Delsarte–Yudin bounds for 37 particles on the sphere S² with the image-screened repulsion 1/r − 1/√(r² + 0.09)

N = 37 classical particles lie on the unit sphere in ℝ³, and r is the chord between two. The energy E sums 1/r − 1/√(r² + 0.09) over all 666 pairs, and E₀ is its minimum.

Bounds are rounded outwards (lower ones down, upper ones up). Gaps come from the printed bounds, and shares of the gap are rounded so that they add up.

Write 1/r − 1/√(r² + 0.09) as f(t), with t = x·y = 1 − r²/2. The zonal polynomials of S² are P₁ = t, P₂ = (3t² − 1)/2, P₃ = (5t³ − 3t)/2, P₄ = (35t⁴ − 30t² + 3)/8, P₅ = (63t⁵ − 70t³ + 15t)/8, P₆ = (231t⁶ − 315t⁴ + 105t² − 5)/16, … By the addition theorem, each structure factor S_k = 1 + (2/37) Σ_pairs P_k(t) is a sum of squares. For h = Σ c_k P_k,
E = 684.5 c₀ − 18.5 h(1) + Σ_pairs (f − h) + 18.5 Σ_(k≥1) c_k S_k,
so E₀ ≥ 684.5 c₀ − 18.5 h(1) if h ≤ f and c₁, c₂, … ≥ 0.

Where should h touch f? The uniform moments are ⟨t^j⟩ = 0, 1/3, 0, 1/5, 0, 1/7, 0, 1/9, 0, … If S₁ to S_m vanished, a particle's 36 partners would have Σ t^j = 37⟨t^j⟩ − 1 = −1, 34/3, −1, 32/5, −1, 30/7, −1, 28/9, −1, … up to j = m. Rule m, the Gauss or Radau quadrature for these sums, puts w partners at each root t of a polynomial. As f's derivatives are nonnegative, its Hermite interpolant there is an h ≤ f. Each has c_k ≥ 0, and proves E₀ ≥ 18.5 Σ w f. The last column is the rule's own 1 + Σ w P_(m+1)(t), which no real configuration can make negative. The table skips some m, and its entries are calculated from the unrounded t and w.
m | polynomial | t (w) | f(t) | lower bound | S_(m+1)
1 | 36t + 1 | −1/36 (36) | 0.01479 | 9.8 | −17
2 | (t + 1)(105t − 31) | −1 (8.98), 0.295 (27.02) | 0.005532, 0.02567 | 13.7 | −18
3 | 99t² + 6t − 31 | −0.591 (17.92), 0.530 (18.08) | 0.007766, 0.04611 | 17.99 | −12
4 | (t + 1)(155t² − 50t − 31) | −1 (3.97), −0.314 (18.33), 0.637 (13.7) | 0.005532, 0.01030, 0.06653 | 20.76 | −13
5 | 140t³ + 15t² − 78t − 3 | −0.783 (9.88), −0.038 (15.84), 0.715 (10.28) | 0.006556, 0.01457, 0.09341 | 23.22 | −9.2
7 | 735t⁴ + 140t³ − 570t² − 60t + 51 | −0.869 (6.07), −0.377 (11.41), 0.270 (11.57), 0.786 (6.94) | 0.006116, 0.009613, 0.02437, 0.1389 | 25.772 | −6.2
8 | (t + 1)(1071t⁴ − 196t³ − 714t² + 84t + 51) | −1 (1.37), −0.742 (7.64), −0.228 (10.77), 0.352 (10.05), 0.801 (6.18) | 0.005532, 0.006790, 0.01138, 0.02900, 0.1532 | 26.271 | −4.7
9 | 756t⁵ + 315t⁴ − 700t³ − 210t² + 120t + 15 | −0.919 (3.81), −0.596 (7.83), −0.112 (9.67), 0.402 (8.89), 0.808 (5.79) | 0.005884, 0.007727, 0.01318, 0.03257, 0.1609 | 26.480 | −0.82
10 | (t + 1)(1617t⁵ + 525t⁴ − 1470t³ − 350t² + 245t + 25) | −1 (0.51), −0.882 (4.01), −0.564 (7.59), −0.094 (9.4), 0.407 (8.74), 0.808 (5.75) | 0.005532, 0.006055, 0.007964, 0.01348, 0.03299, 0.1615 | 26.495 | 7.3
At m = 11, the rule has a root outside (−1, 1). Rule 10 has S₁₂ = 6.0, S₁₃ = −5.3, S₁₄ = 1.0, S₁₅ = −0.18, S₁₆ = 0.65.

For an explicit h of degree 5, round the nodes to −0.8, −0.8, 0, 0, 0.7, 0.7 (doubled where h is tangent). Calculated unrounded and shown to 5 decimals, f's divided differences are
order 0: 0.00647, 0.00647, 0.01539, 0.01539, 0.08714, 0.08714
order 1: 0.00532, 0.01116, 0.02259, 0.10249, 0.40693
order 2: 0.00729, 0.01429, 0.11414, 0.43492
order 3: 0.00875, 0.06657, 0.45825
order 4: 0.03855, 0.26112
order 5: 0.14838
h = 0.00647 + 0.00532(t + 0.8) + 0.00729(t + 0.8)² + 0.00875(t + 0.8)²t + 0.03855(t + 0.8)²t² + 0.14838(t + 0.8)²t²(t − 0.7)
= 0.01539 + 0.02259t − 0.02052t² − 0.0008t³ + 0.17209t⁴ + 0.14838t⁵
= 0.04297 + 0.0857 P₁ + 0.08466 P₂ + 0.06563 P₃ + 0.03934 P₄ + 0.01884 P₅.
Here f − h = (t + 0.8)²t²(t − 0.7)² f⁽⁶⁾(ξ)/720 ≥ 0, h(1) = 0.33714 and E₀ ≥ 23.1.

Rule 10 violates S₁₃ ≥ 0. Linear programs go further, with h ≤ f proved in interval arithmetic.
degree | k > 10 held at S_k ≈ 0 | nearest shells t (w) with w ≥ 0.01, uncertified | lower bound | next S_k ≤ −0.002 (k ≤ 30) | seconds
13 | 13 | −0.065 (8.27), 0.411 (8.59), 0.809 (5.74) | 26.502 | S₁₄ = −2.0 | 0.07
14 | 13, 14 | −0.018 (6.02), 0.414 (8.44), 0.809 (5.72) | 26.505 | S₁₅ = −3.4 | 0.1
15 | 13, 14, 15 | 0.178 (3.1), 0.436 (7.33), 0.81 (5.65) | 26.529 | S₁₆ = −1.4 | 0.1
16 | 13, 14, 15, 16 | 0.239 (3.32), 0.445 (6.62), 0.81 (5.64) | 26.532 | S₁₇ = −2.3 | 0.1
30 | 13, 14, 15, 16, 17, 26, 28 | 0.334 (5.26), 0.484 (4.02), 0.811 (5.58) | 26.546 | – | 0.1

The best of 1000 numerical descents has, numerically, the point group D5h, 5 kinds of site (10 + 10 + 10 + 5 + 2) and the Delaunay coordinations 5 (×12), 6 (×25), with t from −1 to 0.843. Its verified energy gives 26.546 ≤ E₀ ≤ 26.688. Relative to the upper bound, the gap is 63% at degree 1, 49% at 2, 33% at 3, 22% at 4, 13% at 5, 3.4% at 7, 1.6% at 8, 0.78% at 9, 0.72% at 10, 0.70% at 13, 0.69% at 14, 0.60% at 15, 0.58% at 16 and 0.53% at 30.

Of the remaining gap of 0.142, Σ (f − h) supplies 66.3% (all shares are uncertified, and from unrounded values). Here the trial's pairs are assigned to the relaxed optimum's nearest shell in t, for the first 7 of 9:
r | partners, relaxed | partners, trial | share of gap
0.615 | 5.58 | 5.68 | 54.5%
1.016 | 4.02 | 4.05 | 0.6%
1.154 | 5.26 | 5.68 | 0.5%
1.436 | 2.18 | 1.08 | under 0.1%
1.467 | 4.03 | 3.78 | under 0.1%
1.585 | 4.01 | 5.68 | 0.7%
1.781 | 5.67 | 3.78 | 0.4%
The S_k supply 33.7%, with 10.2% from those that the next table leaves out. Forbidding P_k at degree 30 adds the last column to the relative gap. A 0 means zero within the solvers' tolerance.
k | c_k | relaxed S_k | trial S_k | share of gap | loss
1 | 0.125 | 0 | 0 | 0% | 81%
2 | 0.143 | 0 | 0.0022 | 4.0% | 58%
5 | 0.0782 | 0 | 0.0058 | 6.0% | 18%
8 | 0.0128 | 0 | 0.00014 | under 0.1% | 2.5%
9 | 0.00459 | 0 | 0.010 | 0.6% | 0.80%
10 | 0 | 0.81 | 1.9 | 0% | 0
11 | 0 | 7.1 | 5.4 | 0% | 0
12 | 0 | 1.7 | 1.5 | 0% | 0
13 | 0.00142 | 0 | 0.43 | 8.0% | 0.13%
14 | 0.00122 | 0 | 0.31 | 4.9% | 0.083%

No slack term can exceed the gap, so a ground state has every r ≥ 0.38 (by interval bounds on the last f − h; the trial's least is 0.560) and S₁ ≤ 0.142/(18.5c₁) ≤ 0.062, or |Σx| ≤ 1.6.